Glauber dynamics of the hard-core gas on the dice lattice

Every site of the dice lattice (each hub site has 6 neighbours; each rim site has 3 neighbours) has a particle (●) or none (○). A configuration's weight has a factor 0 per bond with both ends occupied, 2 per particle on hub sites and 1/3 per particle on rim sites. At rate 1 each site is redrawn given the rest. Bound the generator's least nonzero decay rate Δ, for all large periodic systems whose sides are multiples of 6 cells.

All bounds and ranges are rounded outwards (lower limits down, upper ones up). The percentage width comes from the printed bounds.

Dobrushin's bound. A one-site difference between two coupled copies heals at rate 1. It spreads to a neighbour no faster than its influence, the total variation by which it changes that neighbour's law. So Δ ≥ 1 − Σ influence. Throughout, outside neighbours are treated as independent, even if shared or adjacent, which only adds cases. A site's law, as one neighbour (the partner) changes, with one row for each value of its odds:
other neighbours | odds ●:○ without the partner | P(●) if the partner is ●, ○ | influence
hub site:
●●●●● | 0:1 | 0, 0 | 0
○○○○○ | 2:1 | 0, 2/3 | 2/3
rim site:
●● | 0:1 | 0, 0 | 0
○○ | 1:3 | 0, 1/4 | 1/4
Here weighting hub and rim sites 6:7 multiplies each term by the neighbour's weight over the site's, and 1 − max(7·1/4, (18/7)·2/3) is −3/4, so it fails.

Pairs. Minus the generator is a sum H of projectors hₓ = 1 − (conditional average over site x), which commute unless adjacent, so H² ≥ H + Σ{h,h′} over bonds. Also {h,h′} ≥ −c(th + h′/t) for any t > 0, with c the two sites' maximal correlation given the rest. The largest distinct values:
their odds without each other | joint weights | c²
2:1, 1:3 | [[0,6], [1,3]] | 6²/(6·4·1·9) = 1/6
So c ≤ 0.4083. Then weighting hub and rim sites 7:5 multiplies each term by the neighbour's weight over the site's, and 1 − max((30/7)·0.4083, (21/5)·0.4083) is about −0.75, so it fails.

Clusters. A semidefinite program shares the products in H² among the bonds and the connected sets of k sites, so that each set's Σb{h,h′} + Σah is ≥ 0 for every boundary. Then Δ ≥ 1 − Σa, summed over the sets that contain a site.
k | shapes | boundary cases | Δ ≥ (each a constant) | Δ ≥ (each a depends on the neighbours) | unknowns in the latter | seconds
2 | 1 | 3 | fails (≈ −0.73) | fails (≈ −0.73) | 2 | 0.01
3 | 2 | 13 | fails (≈ −0.22) | fails (≈ −0.22) | 10 | 0.02
4 | 4 | 37 | none | none | 25 | 0.06
5 | 7 | 120 | 0.0476 | 0.0476 | 68 | 0.3
Without the positive products of non-neighbours, k = 5 gives none.

Upper bound. Δ ≤ ⟨H²⟩/⟨H⟩ for any test function. Take Σεₓuₓ, with u = 1, 0 on ●, ○ and ε alternating in sign, of size 3:4 on hub and rim sites. With dₓ = hₓuₓ, the ratio is 1 + 2Σ_bonds Re(ε*ε′)⟨dd′⟩/Σ_sites |ε|²⟨d²⟩. Each average lies between its extremes over all boundary conditions of a surrounding patch:
patch | ⟨d²⟩ hub | ⟨d²⟩ rim | ⟨dd′⟩ | Δ ≤
9 sites (0.02 s) | 0.087 to 0.22 | 0.009 to 0.188 | 0.0036 to 0.0501 | 0.936
14 sites (0.03 s) | 0.087 to 0.205 | 0.0091 to 0.0968 | 0.0036 to 0.0431 | 0.896
20 sites (0.8 s) | 0.087 to 0.205 | 0.0123 to 0.064 | 0.0036 to 0.0147 | 0.867
Per cell, the last is 1 + (−144·0.0036)/(9·0.205 + 32·0.064). So 0.0476 ≤ Δ ≤ 0.867, a width of 95% of the upper bound.